Order of two Bloch levels at Γ in a body-centred tetragonal lattice with space group I4₁/acd

A particle in the infinite continuum has H = −∇² + V, with

V = −1.5 C₁ − 4 C₂
C₁ = cos 2x − cos 2y
C₂ = sin 2x cos y sin z + sin x sin 2y cos z

The coordinates are the phases bᵢ·r of the conventional cell's reciprocal basis, so ∇² = ∂x² + ∂y² + 0.75∂z², with energies in units of ħ²b₁²/2m. Reciprocal vectors G = (h, j, l) have integer entries with h + j + l even, and |G|² = h² + j² + 0.75l².

At Bloch vector k = (0, 0, 0), sector A is even under (x, y, z) → (−x, y, z + π) and (x, y + π, −z), and odd under (x + π, −y, z). Sector B is even under (y + π/2, x + π/2, z + π/2) and (y + 3π/2, x + π/2, −z + π/2), and odd under (−x, y, z + π). Bound their lowest levels, E_A and E_B, and Δ = E_B − E_A.

Bounds are rounded outwards (lower ones down, upper ones up), and each term in a sum's upper bound is rounded up. Percentages, and bounds on Δ for this V, come from the printed numbers.

Term by term V ≥ −(1.5×2 + 4×2) = −11, and subdividing the cell proves V ≥ v = −4.11.

Sector A has symmetrized waves of kinetic energy 1.75, 4, 5, …, of which nine are needed.

function | kinetic energy t | mean square
f₁ = sin x cos z | 1.75 | 1/4
f₂ = sin 2y | 4 | 1/2
f₃ = cos x cos y sin 2z | 5 | 1/8
f₄ = sin x cos 2y cos z | 5.75 | 1/8
f₅ = sin 2y cos 2z | 7 | 1/4
f₆ = cos 2x sin 2y | 8 | 1/4
f₇ = sin 3x cos z | 9.75 | 1/4
f₈ = cos 2x sin 2y cos 2z | 11 | 1/8
f₉ = cos 3x cos y sin 2z | 13 | 1/8

C₁f₁ = −(1/2) f₁ − f₄ + (1/2) f₇
C₂f₁ = (1/4) f₂ + (1/4) f₃ + (1/4) f₅ − (1/4) f₆ − (1/4) f₈ − (1/4) f₉
Vf₁ = 0.75 f₁ − f₂ − f₃ + 1.5 f₄ − f₅ + f₆ − 0.75 f₇ + f₈ + f₉

So f₁ has energy θ = 1.75 + 0.75 = 2.5, and squared couplings (after normalization) w₂ = 1²×2 = 2, w₃ = 1²/2 = 0.5, w₄ = 1.5²/2 = 1.125, w₅ = 1² = 1, w₆ = 1² = 1, w₇ = 0.75² = 0.5625, w₈ = 1²/2 = 0.5 and w₉ = 1²/2 = 0.5. W = V − v is nonnegative with mean 4.86 in f₁, so Cauchy–Schwarz gives W ≥ |Wf₁⟩⟨Wf₁|/⟨f₁, Wf₁⟩ (Aronszajn). This rank-one term lifts the lowest level of −∇² + v from −2.36 to at least E, for any E between that and the next level, −0.11, at which Σ w/(t + v − E) ≤ 4.86²/(E + 2.36) − 4.86. At E = −0.46 the left side is 2/0.35 + 0.5/1.35 + 1.125/2.1 + 1/3.35 + 1/4.35 + 0.5625/6.1 + 0.5/7.35 + 0.5/9.35 ≤ 5.715 + 0.371 + 0.536 + 0.299 + 0.230 + 0.093 + 0.069 + 0.054 = 7.367 and the right is at least 7.571, so E_A ≥ −0.46. V averages 0 in f₂, so f₁ + u f₂ has energy (2.5 − 4 u + 8 u²)/(1 + 2 u²), and u = 0.43 gives E_A ≤ 1.65.

Sector B starts at t = 1.75, 5, 5.75, …, of which six are needed.

function | t | mean square
g₁ = cos x cos z + sin y sin z | 1.75 | 1/2
g₂ = sin x cos y sin 2z | 5 | 1/8
g₃ = cos 2x sin y sin z − cos x cos 2y cos z | 5.75 | 1/4
g₄ = sin 2x sin 2y | 8 | 1/4
g₅ = cos 3x cos z − sin 3y sin z | 9.75 | 1/2
g₆ = sin 3x cos y sin 2z − sin x cos 3y sin 2z | 13 | 1/4

C₁g₁ = (1/2) g₁ + g₃ + (1/2) g₅
C₂g₁ = (1/2) g₂ + (1/2) g₄ + (1/4) g₆
Vg₁ = −0.75 g₁ − 2 g₂ − 1.5 g₃ − 2 g₄ − 0.75 g₅ − g₆

Here θ = 1.75 − 0.75 = 1, and w₂ = 2²/4 = 1, w₃ = 1.5²/2 = 1.125, w₄ = 2²/2 = 2, w₅ = 0.75² = 0.5625 and w₆ = 1²/2 = 0.5. Now W has mean 3.36, and E = −0.29 lies between −2.36 and 0.89. The sum is 1/1.18 + 1.125/1.93 + 2/4.18 + 0.5625/5.93 + 0.5/9.18 ≤ 0.848 + 0.583 + 0.479 + 0.095 + 0.055 = 2.060, against 3.36²/2.07 − 3.36 ≥ 2.093, so E_B ≥ −0.29. V averages 0 in g₄, so g₁ + u g₄ has energy (1 − 2 u + 4 u²)/(1 + 0.5 u²), and u = 0.27 gives E_B ≤ 0.73.

So far −1.94 ≤ Δ ≤ 1.19, which leaves the order open. Now let P project on a sector's n functions of least kinetic energy, listed above or not. Ritz's upper bound ignores the rest. Schur's lower bound keeps the couplings to them, but lowers V to −4.11 among them. Aronszajn's lowers W = V + 4.11 ≥ 0 to WP(PWP)⁻¹PW, and also bounds the second level, which Temple's inequality needs.

sector | n | Ritz (upper) | Schur | Aronszajn | Temple | (upper − best lower)/splitting | time
A | 1 | 2.50 | −1.03 | −0.46 | no bound | 389% | 7 ms
A | 3 | 1.55 | 0.23 | 0.49 | no bound | 139% | 6 ms
A | 7 | 1.23 | 0.92 | 0.95 | 0.02 | 37% | 18 ms
A | 16 | 1.095 | 1.040 | 1.044 | 0.802 | 6.7% | 13 ms
A | 38 | 1.05579 | 1.05484 | 1.05487 | 1.04525 | 0.12% | 25 ms
A | 84 | 1.054995 | 1.054981 | 1.054981 | 1.054760 | 0.0018% | 63 ms
B | 1 | 1.00 | −0.70 | −0.29 | −28.69 | 169% | 10 ms
B | 3 | 0.63 | −0.02 | 0.09 | −0.49 | 71% | 10 ms
B | 7 | 0.363 | 0.258 | 0.269 | 0.120 | 12% | 7 ms
B | 16 | 0.2960 | 0.2932 | 0.2933 | 0.2815 | 0.35% | 11 ms
B | 37 | 0.293683 | 0.293650 | 0.293651 | 0.293376 | 0.0042% | 15 ms
B | 83 | 0.29365377 | 0.29365373 | 0.29365372 | 0.29365320 | 5.3×10⁻⁶% | 34 ms

Hence −0.76134127 ≤ Δ ≤ −0.76132723, and B is lower. Among all the levels at this k (uncertified), E_A is shared by bands 9 and 10 and E_B is band 4.

First-order perturbation theory gives Δ = −1.5. Second order gives 2.5 − 2/2.25 − 0.5/3.25 − 1.125/4 − 1/5.25 − 1/6.25 − 0.5625/8 − 0.5/9.25 − 0.5/11.25 ≈ 0.657 for A, which is provably too low, by about 52% of |Δ|. For B it gives 1 − 1/3.25 − 1.125/4 − 2/6.25 − 0.5625/8 − 0.5/11.25 ≈ −0.024, which is provably too low, by about 42% of |Δ|.

With λV in place of V, the two unrounded second-order sums predict Δ ≈ −1.5 λ + 0.8196 λ².

λ | predicted | certified Δ
−1 | 2.32 | [1.42, 1.43]
0.25 | −0.324 | [−0.320, −0.319]
0.5 | −0.545 | [−0.533, −0.532]
1 | −0.680 | [−0.762, −0.761]
2 | 0.278 | [−0.940, −0.939]
4 | 7.11 | [−0.984, −0.983]